Choosing moments to bound the energy of 2,1,3-benzothiadiazole in the Hubbard model

The molecule is C₆H₄N₂S, with the SMILES c1ccc2nsnc2c1. Its nine heavy atoms, numbered in that order, have one π orbital each, and the 10 bonds are 1–2–…–9, 1–9 and 4–8. The Hamiltonian is H = −t Σ hᵢⱼ + Σ εᵢnᵢ + U Σ nᵢ↑nᵢ↓, where hᵢⱼ = Σσ (c†ᵢσ cⱼσ + h.c.) hops along a bond. Here t = 1 and U = 4, so energies are in units of t. The site energy εᵢ is −0.5 on nitrogens 5 and 7, −3 on sulfur 6, and 0 elsewhere.

E₀ is the lowest energy of this finite lattice model with 10 π electrons. Which of 11 families of constraints raise a lower bound on it most cheaply?

Bounds are rounded outwards (lower ones down, upper ones up). Unless stated otherwise, gaps and percentages come from the printed numbers.

The Hückel levels are −3.714, −2.101, −1.326, −1.226, −0.566, 0.351, 1.190, 1.238 and 2.154, so 10 free electrons close a shell below a gap of 0.917, at a total of −17.87. With the interaction, the best determinant found, which breaks spin symmetry with |n↑ − n↓| up to 0.77, gives E₀ ≤ −7.467, and a Lanczos vector of spin 0 over 15,876 determinants gives E₀ ≤ −8.514. Their difference, 1.047, serves as the correlation energy.

A ground state makes the matrix ⟨A†B⟩ positive semidefinite for A, B in any list of operators, and has ⟨A†(Σnᵢ − 10)⟩ = 0, so the least ⟨H⟩ under these conditions is a lower bound. The first list has 1, cᵢσ, nᵢ, nᵢ↑nᵢ↓, cᵢ↑cᵢ↓, the spins Sᵢ and their adjoints. Averaging over spin rotations and the symmetry (1↔2, 3↔9, 4↔8, 5↔7) leaves 146 unknown moments, and the bound is −13.862. No state has the optimal moments found. They make atom 4 empty, single and double with probabilities p₀ = 0.000, p₁ = 1.000 and p₂ = 0.000, for which Cauchy–Schwarz limits √(⟨h₃₄⟩² + ⟨h₄₅⟩² + ⟨h₄₈⟩²) to √(8p₁)(√p₀ + √p₂) = 0.00, yet they have √(1.018² + 1.353² + 0.926²) = 1.93.

At atom 4 the equations of motion are
  [c₄↑, H] = −c₃↑ − c₅↑ − c₈↑ + 4n₄↓c₄↑,
  [n₄↓c₄↑, H] = 4n₄↓c₄↑ − (n₄↓c₃↑ − S⁻₄c₃↓ + c†₃↓c₄↑c₄↓) − (n₄↓c₅↑ − S⁻₄c₅↓ + c†₅↓c₄↑c₄↓) − (n₄↓c₈↑ − S⁻₄c₈↓ + c†₈↓c₄↑c₄↓).
They suggest some of these 11 candidates, each taken together with adjoints, spin-rotated images and i ↔ j:
- Hubbard operators: nᵢ↓cᵢ↑ on the 9 atoms
- singlet pairs: cᵢ↑cⱼ↓ − cᵢ↓cⱼ↑ on the 10 bonds
- triplet pairs: cᵢ↑cⱼ↑ on the 10 bonds
- spin-dressed electrons: Sᶻᵢcⱼ↑ + S⁻ᵢcⱼ↓ on the 10 bonds
- charge-dressed electrons: nᵢcⱼ↑ on the 10 bonds
- electron triples: cᵢ↑cᵢ↓cⱼ↑ on the 10 bonds
- spin-dressed Hubbard operators: Sᶻᵢ(nⱼ↓ − ½)cⱼ↑ + S⁻ᵢ(nⱼ↑ − ½)cⱼ↓ on the 10 bonds
- distant spin dressings: Sᶻᵢcₖ↑ + S⁻ᵢcₖ↓ on the 13 pairs i, k two bonds apart
- distant pair dressings: c†ₖ↓cᵢ↑cᵢ↓ on the 13 pairs i, k two bonds apart
- two-site density matrices: ρ ⪰ 0 on the 10 bonds
- three-site density matrices: ρ ⪰ 0 on the 13 connected triples

Each round tries every candidate left. The table gives the share of the remaining gap that it closes, and in brackets the moments that it adds. Of those that close at least 2% and a third of the round's largest share, the best per added moment is kept. A row ends when its family is kept. We stop after six rounds. Figures for sets whose bounds aren't printed use unrounded values.

candidate | round 1 | round 2 | round 3 | round 4 | round 5 | round 6
Hubbard operators | 86% (56) | 79% (40)
singlet pairs | 43% (71) | 30% (61) | 0.4% (61) | 0.1% (61) | 0% (61) | 0% (61)
triplet pairs | 0% (25) | <0.1% (25) | 0% (25) | 0% (25) | 0% (25) | 0% (25)
spin-dressed electrons | 0% (174) | 38% (158) | 55% (228)
charge-dressed electrons | 54% (174) | 36% (158) | 22% (228) | 9% (362) | 7% (503) | 9% (648)
electron triples | 0% (126) | 8% (114) | 0% (114) | 0% (107) | 0% (107) | 0% (107)
spin-dressed Hubbard operators | 0% (200) | 14% (184) | 28% (228) | 38% (330)
distant spin dressings | 0% (260) | 16% (260) | 23% (319) | 40% (495) | 47% (681)
distant pair dressings | 5% (240) | 12% (240) | 3% (318) | 6% (494) | 8% (645) | 8% (833)
two-site density matrices | 33% (16)
three-site density matrices | 75% (486) | 62% (470) | 25% (450) | 25% (377) | 21% (330) | 17% (278)

round | added | moments | largest block | seconds for the kept set | E₀ ≥ | gap/correlation energy
1 | two-site density matrices | 162 | 10 | 0.1 | −12.081 | 341%
2 | Hubbard operators | 202 | 10 | 0.1 | −9.264 | 72%
3 | spin-dressed electrons | 430 | 20 | 0.3 | −8.852 | 32%
4 | spin-dressed Hubbard operators | 760 | 30 | 0.7 | −8.724 | 20%
5 | distant spin dressings | 1441 | 43 | 4.8 | −8.626 | 11%
6 | three-site density matrices | 1719 | 43 | 5.0 | −8.607 | 8.9%

The spin-dressed electrons work together with the two-site density matrices: they raise the bound by under 0.001 in round 1, but by 1.356 in round 2. Once the Hubbard operators are in, the gain from three-site density matrices falls from 2.214 to 0.191. Leaving one family out of the final set multiplies its gap by 1.00 (two-site density matrices), 3.7 (Hubbard operators), 2.3 (spin-dressed electrons), 2.0 (spin-dressed Hubbard operators), 1.79 (distant spin dressings) and 1.20 (three-site density matrices).

Here are some uncertified moments of the optima found, beside the symmetry-averaged trial state's. Some spin correlations are left out.

moment | round 1 | round 2 | round 6 | trial state
⟨n₁⟩ | 1.000 | 1.012 | 1.009 | 1.009
⟨n₃⟩ | 1.000 | 1.017 | 1.010 | 1.009
⟨n₄⟩ | 1.014 | 1.025 | 1.029 | 1.029
⟨n₅⟩ | 1.110 | 1.087 | 1.105 | 1.105
⟨n₆⟩ | 1.752 | 1.717 | 1.694 | 1.695
⟨n₁↑n₁↓⟩ | 0.061 | 0.102 | 0.113 | 0.115
⟨n₃↑n₃↓⟩ | 0.061 | 0.097 | 0.111 | 0.112
⟨n₄↑n₄↓⟩ | 0.062 | 0.141 | 0.153 | 0.155
⟨n₅↑n₅↓⟩ | 0.143 | 0.138 | 0.174 | 0.177
⟨n₆↑n₆↓⟩ | 0.757 | 0.721 | 0.703 | 0.706
⟨h₁₂⟩ | 1.312 | 1.036 | 0.907 | 0.879
⟨h₁₉⟩ | 1.312 | 1.104 | 1.179 | 1.203
⟨h₃₄⟩ | 1.241 | 0.923 | 0.849 | 0.795
⟨h₄₅⟩ | 1.113 | 1.095 | 1.095 | 1.111
⟨h₄₈⟩ | 1.001 | 0.858 | 0.843 | 0.869
⟨S₁·S₂⟩ | – | – | −0.254 | −0.232
⟨S₁·S₉⟩ | – | – | −0.415 | −0.421
⟨S₃·S₄⟩ | – | – | −0.208 | −0.173
⟨S₄·S₅⟩ | – | – | −0.310 | −0.312

The mean occupations per one-electron orbital, each rounded on its own, are:

level | round 1 | round 2 | round 6 | trial state
−3.714 | 1.998 | 1.994 | 1.970 | 1.967
−2.101 | 1.982 | 1.930 | 1.879 | 1.871
−1.326 | 1.991 | 1.807 | 1.806 | 1.798
−1.226 | 1.982 | 1.781 | 1.788 | 1.796
−0.566 | 1.989 | 1.482 | 1.627 | 1.655
0.351 | 0.029 | 0.473 | 0.360 | 0.330
1.190 | 0.009 | 0.218 | 0.215 | 0.227
1.238 | 0.012 | 0.222 | 0.223 | 0.216
2.154 | 0.008 | 0.093 | 0.132 | 0.138

With the multipliers checked in interval arithmetic, the families kept give −8.607 ≤ E₀ ≤ −8.514.